Sturmian bounds for BeLiHe₂H₄¹⁴⁺ as a piece of the triangular lattice

Nuclei 1–8, of charges 4, 1, 2, 2, 1, 1, 1, 3, are fixed in the xy plane at (0,1), (2,1), (3,0), (3,2), (4,1), (5,0), (5,2) and (6,1), with x in units of 0.25 and y in units of 0.25√3. An electron in ℝ³, at distances r₁, …, r₈ from them, has H = −½Δ − 4/r₁ − 1/r₂ − 2/r₃ − 2/r₄ − 1/r₅ − 1/r₆ − 1/r₇ − 3/r₈ in atomic units. We enclose its ground energy E.

Bounds are rounded outwards (lower ones down, upper ones up), and the ratios Mv/v up for E's lower bound and down for its upper one. Gaps and percentages of −E come from the printed bounds.

The point group C₂v makes the sites within {3,4} and {6,7} equivalent. The table gives the distances Rᵢⱼ, the potential of the other charges Zⱼ, and ⟨H⟩ (rounded up) in each nucleus's own 1s orbital. Distances, overlaps and matrices are shown rounded, but used unrounded.
site | to 1 | to 2 | to 3 | to 4 | to 5 | to 6 | to 7 | to 8 | Σ Zⱼ/Rᵢⱼ | 1s energy
1 | 0 | 0.5 | 0.866 | 0.866 | 1 | 1.32 | 1.32 | 1.5 | 11.1 | −18.9
2 | 0.5 | 0 | 0.5 | 0.5 | 0.5 | 0.866 | 0.866 | 1 | 23.3 | −12.3
3 | 0.866 | 0.5 | 0 | 0.866 | 0.5 | 0.5 | 1 | 0.866 | 17.4 | −16.8
5 | 1 | 0.5 | 0.5 | 0.5 | 0 | 0.5 | 0.5 | 0.5 | 24.0 | −12.3
6 | 1.32 | 0.866 | 0.5 | 1 | 0.5 | 0 | 0.866 | 0.5 | 19.3 | −11.4
8 | 1.5 | 1 | 0.866 | 0.866 | 0.5 | 0.5 | 0.5 | 0 | 14.3 | −17.9
Site 1 gives E ≤ −18.9, and merging all 15 units of charge gives E ≥ −112.5.

In the inner product of −½Δ + k²/2, k/rᵢ = Σₙ Pᵢₙ/n, where Pᵢₙ projects on the n² Sturmians of shell n about site i (hydrogen orbitals, all with exponent k). So H ≥ −k²/2 exactly when K = Σ ZᵢPᵢₙ/n is at most k (Birman–Schwinger). Past shell N, replacing 1/n by 1/(N+1) raises K and gives a lower bound on E, while replacing it by 0 gives an upper bound. As Σₙ Pᵢₙ = 1, either leaves a finite matrix.

For N = 1, K ≤ 7.5 + ½Σ ZᵢPᵢ₁, and that sum's nonzero eigenvalues are those of Mᵢⱼ = S(Rᵢⱼ)Zⱼ, with the overlap S(R) = (1+kR)e^(−kR). For a positive v, the top one lies between the least and greatest (Mv)ᵢ/vᵢ (Collatz–Wielandt). At k = 9.6, S(0.5) = 0.048, S(0.866) = 0.0023, S(1) = 0.00072 and the rest are under 0.0005. Here are M, with its columns summed over equivalent sites, and a v:
M | 1 | 2 | 3,4 | 5 | 6,7 | 8 | v | Mv/v
1 | 4 | 0.048 | 0.009 | 0.001 | <0.001 | <0.001 | 1 | 4.058
2 | 0.191 | 1 | 0.191 | 0.048 | 0.005 | 0.002 | 1 | 1.437
3 | 0.009 | 0.048 | 2.005 | 0.048 | 0.048 | 0.007 | 1 | 2.165
5 | 0.003 | 0.048 | 0.191 | 1 | 0.095 | 0.143 | 1 | 1.481
6 | <0.001 | 0.002 | 0.097 | 0.048 | 1.002 | 0.143 | 1 | 1.293
8 | <0.001 | 0.001 | 0.009 | 0.048 | 0.095 | 3 | 1 | 3.154
So K ≤ 7.5 + 4.058/2 ≤ 9.6, and E ≥ −46.08.
For the upper bound, K ≥ Σ ZᵢPᵢ₁. At k = 4.4, S(0.5) = 0.355, S(0.866) = 0.106, S(1) = 0.066, S(1.32) = 0.020 and S(1.5) = 0.010. Here are M, with its columns summed over equivalent sites, and a v:
M | 1 | 2 | 3,4 | 5 | 6,7 | 8 | v | Mv/v
1 | 4 | 0.355 | 0.426 | 0.066 | 0.040 | 0.031 | 6 | 4.511
2 | 1.418 | 1 | 1.418 | 0.355 | 0.213 | 0.199 | 4 | 4.712
3 | 0.426 | 0.355 | 2.213 | 0.355 | 0.421 | 0.319 | 3 | 4.492
5 | 0.265 | 0.355 | 1.418 | 1 | 0.709 | 1.064 | 3 | 4.957
6 | 0.081 | 0.106 | 0.842 | 0.355 | 1.106 | 1.064 | 2 | 4.952
8 | 0.041 | 0.066 | 0.426 | 0.355 | 0.709 | 3 | 3 | 4.424
So K reaches 4.424 ≥ 4.4, and E ≤ −9.68.

More shells, with k tuned, give these bounds in interval arithmetic. Only functions invariant under C₂v are needed, as the ground state is positive.
N | functions | tail 15/(N+1) | lower | upper | gap/(−E) | time
1 | 6 | 15/2 | −45.2 | −10.0 | 163% | 30 ms
2 | 20 | 5 | −29.7 | −14.6 | 70% | 20 ms
3 | 48 | 15/4 | −24.1 | −18.4 | 26% | 30 ms
4 | 92 | 3 | −22.4 | −20.4 | 9.2% | 30 ms
6 | 248 | 15/7 | −21.80 | −21.44 | 1.7% | 70 ms
8 | 520 | 5/3 | −21.72 | −21.57 | 0.69% | 0.2 s
12 | 1540 | 15/13 | −21.680 | −21.635 | 0.21% | 2.2 s
13 | 1918 | 15/14 | −21.677 | −21.640 | 0.17% | 3.3 s
From N = 8 to 13 the gap falls like N^−2.9. The upper bound passes site 1's −18.9 by N = 4. An uncertified Ritz calculation in 425 Gaussians gives −21.662.

A cut only misprices the weight beyond it. Here, uncertified, are the N = 13 trial state's weights ⟨Pᵢₙ⟩ in percent, the Gaussians' ⟨1/rᵢ⟩ = −∂E/∂Zᵢ, and the same derivative of the N = 2 lower bound.
site | n=1 | 2 | 3 | 4 | 5 | 6 | n>6 | ⟨1/rᵢ⟩ | at N=2
1 | 15.4 | 14.9 | 21.4 | 23.2 | 14.6 | 5.7 | 4.8 | 1.67 | 7.48
2 | 27.7 | 36.7 | 23.8 | 6.8 | 3.0 | 0.3 | 1.7 | 2.29 | 2.79
3 | 15.4 | 31.8 | 32.1 | 14.1 | 2.9 | 1.2 | 2.5 | 1.88 | 2.52
5 | 31.7 | 38.0 | 18.6 | 5.2 | 3.1 | 0.8 | 2.6 | 2.39 | 2.51
6 | 7.9 | 25.4 | 31.0 | 18.8 | 8.6 | 3.2 | 5.1 | 1.55 | 2.50
8 | 12.4 | 19.9 | 25.1 | 20.4 | 10.8 | 4.7 | 6.7 | 1.60 | 2.50
So ⟨−½Δ⟩ ≈ −21.66 + 4×1.67 + 2.29 + 4×1.88 + 2.39 + 2×1.55 + 3×1.60 ≈ 5.1. Cutting only some sites from 8 shells to 2 drops the lower bound from −21.72 to −23.27 for {1} (7.2% of −E), −23.06 for {8} (6.2%), −22.45 for {3,4} (3.4%), −22.30 for {6,7} (2.7%), −21.82 for {5} (0.46%) and −21.79 for {2} (0.32%).

Taking one nucleus away, with the others fixed, releases its repulsion less the rise in E:
removed | N | new E | repulsion lost | net energy released
1 | 11 | [−17.414, −17.392] | [44.522, 44.523] | [40.237, 40.297]
2 | 11 | [−19.630, −19.578] | [23.309, 23.310] | [21.210, 21.300]
3 | 8 | [−18.46, −18.26] | [34.784, 34.785] | [31.36, 31.61]
5 | 11 | [−19.63, −19.51] | 24 | [21.83, 21.99]
6 | 8 | [−20.34, −20.14] | [19.333, 19.334] | [17.79, 18.04]
8 | 11 | [−18.351, −18.265] | [42.856, 42.857] | [39.44, 39.57]
Losing nucleus 1 provably releases most among these.